Positive kernels for the spin-1 chain with Ising couplings (1/r)(1/2)^(r − 1) and short-range XX bonds

Each site n ∈ ℤ has a spin Sₙ of length 1 (ħ = 1), and

H = Σₙ Σᵣ J(r) SᶻₙSᶻₙ₊ᵣ + Σₙ [2 (SˣₙSˣₙ₊₁ + SʸₙSʸₙ₊₁)],

with J(r) = (1/r)(1/2)^(r − 1) for every r ≥ 1. Bound the ground-state energy per site, e, with no cut-off on the range.

Bounds are rounded outwards (lower ones down, upper ones up), and each term of a lower bound is rounded down. Gaps and percentages come from the printed numbers.

For a block of ℓ adjacent spins with total spin T, let Q(ℓ) = (Tᶻ)² ≥ 0. Summed over positions, it holds each pair at distance r < ℓ with weight 2(ℓ − r), and each (Sᶻₙ)² with weight ℓ. Since J = 1, 1/4, 1/12, 1/32, 1/80, 1/192, … is convex, the numbers a(ℓ) = [J(ℓ − 1) − 2J(ℓ) + J(ℓ + 1)]/2 are positive: a(4) = 1/60, a(5) = 11/1920, a(6) ≈ 0.00216, a(7) ≈ 0.000860, …. Per site, the sum of a(ℓ)Q(ℓ) over ℓ ≥ 4 is ½G(0) (Sᶻₙ)² + Σᵣ G(r) SᶻₙSᶻₙ₊ᵣ, where G equals J for r ≥ 3 and continues inwards along a straight line, G(2) = 13/96, G(1) = 3/16 and G(0) = 23/96. G is called a positive kernel because this operator is nonnegative.

Taking that operator out of H leaves J − G = 13/16 at r = 1 and 11/96 at r = 2, the short-range terms, and the self-energy −(23/192) (Sᶻₙ)². This is the sum of the translates of

K = (13/32) (Sᶻ₁Sᶻ₂ + Sᶻ₂Sᶻ₃) + (11/96) Sᶻ₁Sᶻ₃ + Sˣ₁Sˣ₂ + Sʸ₁Sʸ₂ + Sˣ₂Sˣ₃ + Sʸ₂Sʸ₃ − (23/576) [(Sᶻ₁)² + (Sᶻ₂)² + (Sᶻ₃)²],

and so at least K's lowest level per site. The sectors of K begin at −2.7355 for total Sᶻ = 0 (7 states), −2.492 for ±1 (6), −1.241 for ±2 (3) and 155/192 ≈ 0.807 for ±3 (1). So e ≥ −2.7355.

A matrix-product state of bond dimension 24, with blocks of over 49 spins bounded piecewise by Cauchy–Schwarz, gives e ≤ −2.444. It has ⟨Q(4)⟩ = 0.66, ⟨Q(5)⟩ = 0.69, ⟨Q(6)⟩ = 0.71, ⟨Q(7)⟩ = 0.72 and ⟨Q(12)⟩ = 0.78. Its Σ a(ℓ)⟨Q(ℓ)⟩ over 4 ≤ ℓ ≤ 49 is 0.018, which is 6% of the gap from −2.444 down to −2.7355.

Using only blocks with ℓ ≥ 6 gives G(0), …, G(4) ≈ 0.0490, 0.0417, 0.0344, 0.0271, 0.01979, so J − G ≈ 0.9583, 0.2156, 0.0562, 0.0115. Sharing each remaining term unevenly among its copies on five spins gives

K = −0.2 Sᶻ₁Sᶻ₂ + 0.67915 Sᶻ₂Sᶻ₃ + 0.67915 Sᶻ₃Sᶻ₄ − 0.2 Sᶻ₄Sᶻ₅ − 0.2 Sᶻ₁Sᶻ₃ + 0.6156 Sᶻ₂Sᶻ₄ − 0.2 Sᶻ₃Sᶻ₅ + 0.0281 Sᶻ₁Sᶻ₄ + 0.0281 Sᶻ₂Sᶻ₅ + 0.0115 Sᶻ₁Sᶻ₅ + 0.6 (Sˣ₁Sˣ₂ + Sʸ₁Sʸ₂) + 0.4 (Sˣ₂Sˣ₃ + Sʸ₂Sʸ₃) + 0.4 (Sˣ₃Sˣ₄ + Sʸ₃Sʸ₄) + 0.6 (Sˣ₄Sˣ₅ + Sʸ₄Sʸ₅) − 0.3 (Sᶻ₁)² + 0.2 (Sᶻ₂)² + 0.1755 (Sᶻ₃)² + 0.2 (Sᶻ₄)² − 0.3 (Sᶻ₅)².

The lowest sectors of K begin at −2.5415 for total Sᶻ = 0, −2.523 for ±1, −2.382 for ±2 and −1.836 for ±3. So e ≥ −2.5415 − 0.0002 (rounding of the couplings) = −2.5417.

Below, couplings that fit in a cluster are bounded by minimizing over density matrices with equal left and right marginals. The longer ones are each set to their least value, −J(r), or absorbed in a kernel that equals J at those distances. It is the straight line, or an optimized one that may hold any squares of weighted sums of 25 adjacent spins. A gap is the distance to −2.444 as a fraction of |e| ≈ 2.444.

spins | ΣJ beyond the cluster | bond by bond | gap | straight line | gap | optimized | gap | its time
3 | 0.14 | −2.864 | 17% | −2.708 | 11% | −2.696 | 10% | 0.1 s
4 | 0.053 | −2.667 | 9.1% | −2.606 | 6.6% | −2.601 | 6.4% | 0.1 s
5 | 0.022 | −2.564 | 4.9% | −2.539 | 3.9% | −2.537 | 3.8% | 0.5 s

Altogether −2.537 ≤ e ≤ −2.444. The lower bound comes from the table's optimized entry for five spins, by a separate certificate that is not printed. On five spins the optimized kernel leaves a gap of 0.093, 1.3 times smaller than the 0.120 from bounding far bonds one by one. The kernels there, and the uncertified means of SᶻₙSᶻₙ₊ᵣ, are:

r | J | straight-line G | optimized G | mean with the optimized G | in the trial state
0 | – | 0.049 | 0.081 | – | –
1 | 1.0 | 0.042 | 0.075 | −0.251 | −0.247
2 | 0.25 | 0.034 | 0.061 | −0.008 | 0.016
3 | 0.083 | 0.027 | 0.043 | −0.008 | −0.018
4 | 0.031 | 0.020 | 0.026 | −0.251 | −0.002